The ground-state spin of spins 2 on a doubly bridged pair of tetrahedra

All 8 sites have spin s = 2. H = Σ J Sᵢ·Sⱼ over 14 bonds:
J = 4 on 3–4, 5–6
J = 1 on 1–2, 1–3, 1–4, 2–3, 2–4, 3–6, 4–5, 5–7, 5–8, 6–7, 6–8, 7–8
Without diagonalizing, which total spin from 0 to 16 has the least energy E(S)? M is the total Sᶻ.

Bounds are rounded outwards (lower ones down, upper ones up). Differences and the percentage come from the printed bounds.

Lieb–Mattis fails on the loop 1–2–3–1, with its 3 antiferromagnetic bonds. A best collinear state turns 2, 3, 5, 7 down and frustrates 1–4, 2–3, 5–7, 6–8, for an energy −80 + 2×16 = −48 and |M| = 0.

S(A) sums the spins on the sites A, and a ⊗ b → c gives the sizes of two spins and of their sum. In a coupled state Sᵢ acts as gᵢS(A) (projection theorem), with g = 1 at first. Joining A to B adds the energy K times the product S(A)·S(B), where K = Σ J gᵢgⱼ over the bonds between them:
  Align S(3,5) to 4: g = 1/2.
  Align S(4,6) to 4: g = 1/2.
  S₇ with S₈, 2 ⊗ 2 → 0: product (0 − 6 − 6)/2 = −6, K = 1, energy −6.
  S₁ with S₂, 2 ⊗ 2 → 0: product (0 − 6 − 6)/2 = −6, K = 1, energy −6.
  S(3,5) with S(4,6), 4 ⊗ 4 → 0: product (0 − 20 − 20)/2 = −20, K = 2×4×(1/2)×(1/2) + 2×1×(1/2)×(1/2) = 2.5, energy −50.
So min E ≤ −2×6 − 50 = −62, with S = 0. A matrix-product state certifies E(0) ≤ −64.599. Any sector with a lower bound above that is out.

Split H − 2M into solvable pieces, whose minima add up to a lower bound. M′ is a piece's own M:
  2 S₃·S₄ is least at 2 ⊗ 2 → 0: 2×(−6) = −12; likewise S₅·S₆
  0.5 S(1,2,3,4)² − 2M′ is least at spin 1: 0.5×2 − 2×1 = −1; likewise S(5,6,7,8)²
  S(3,5)·S(4,6) is least at 4 ⊗ 4 → 0: −20
Bonds in several pieces get their full J: 2 + 2×1 = 4 on 3–4 (and bonds equivalent by symmetry). The pieces' fields total 2 on every site. Subtract the squares' s(s+1) terms, 24. The sum is −2×12 − 2×1 − 20 − 24 = −70, so at M = S, E(S) ≥ −70 + 2S. That reaches −64.599 at S ≈ 2.70, and excludes S ≥ 3.

A moment bound minimizes ⟨H⟩ requiring only ⟨O†O⟩ ≥ 0 for spin polynomials O of a given degree (at degree 3, scalars and vectors on connected sites), and that S² acts as S(S+1) in the moments used. Optimality adds two facts about a sector's lowest state: ⟨[H, Sᵢ·Sⱼ×Sₖ]⟩ = 0, and ⟨[O, [H, O]]⟩ ≥ 0 for O = Σ c Sᵢ·Sⱼ. Certified bounds on E(S) (costs are for S = 0), with a dash where one wasn't run:
S | multiplets | degree 1 (7 moments, <0.1 s) ≥ | degree 2 (67, <0.1 s) ≥ | + optimality (67, <0.1 s) ≥ | + degree 3 (278, 0.8 s) ≥ | trial ≤
0 | 1085 | −72.001 | −64.777 | −64.777 | −64.608 | −64.599
1 | 3080 | −71.501 | −64.075 | −64.058 | −63.873 | −63.645
2 | 4600 | −70.501 | −62.868 | – | – | –
3 | 5460 | −69.001 | −61.155 | – | – | –
The spins not listed are already excluded.

Degree 1 removes none; degree 2 removes S = 1 and 2. E(0) is enclosed to 0.009 (0.014% of 64.599). So the ground state has S = 0, as the collinear state suggests. The lowest level of another spin lies between −63.873 + 64.599 = 0.726 and −63.645 + 64.608 = 0.963 higher.

Uncertified, symmetrized ⟨Sᵢ·Sⱼ⟩ at S = 0 in the last relaxation (trial state in brackets), for one bond of each symmetry class: −6.00 (−6.00) on 1–2, 0.00 (0.00) on 1–3, −5.66 (−5.66) on 3–4, −3.66 (−3.68) on 3–6.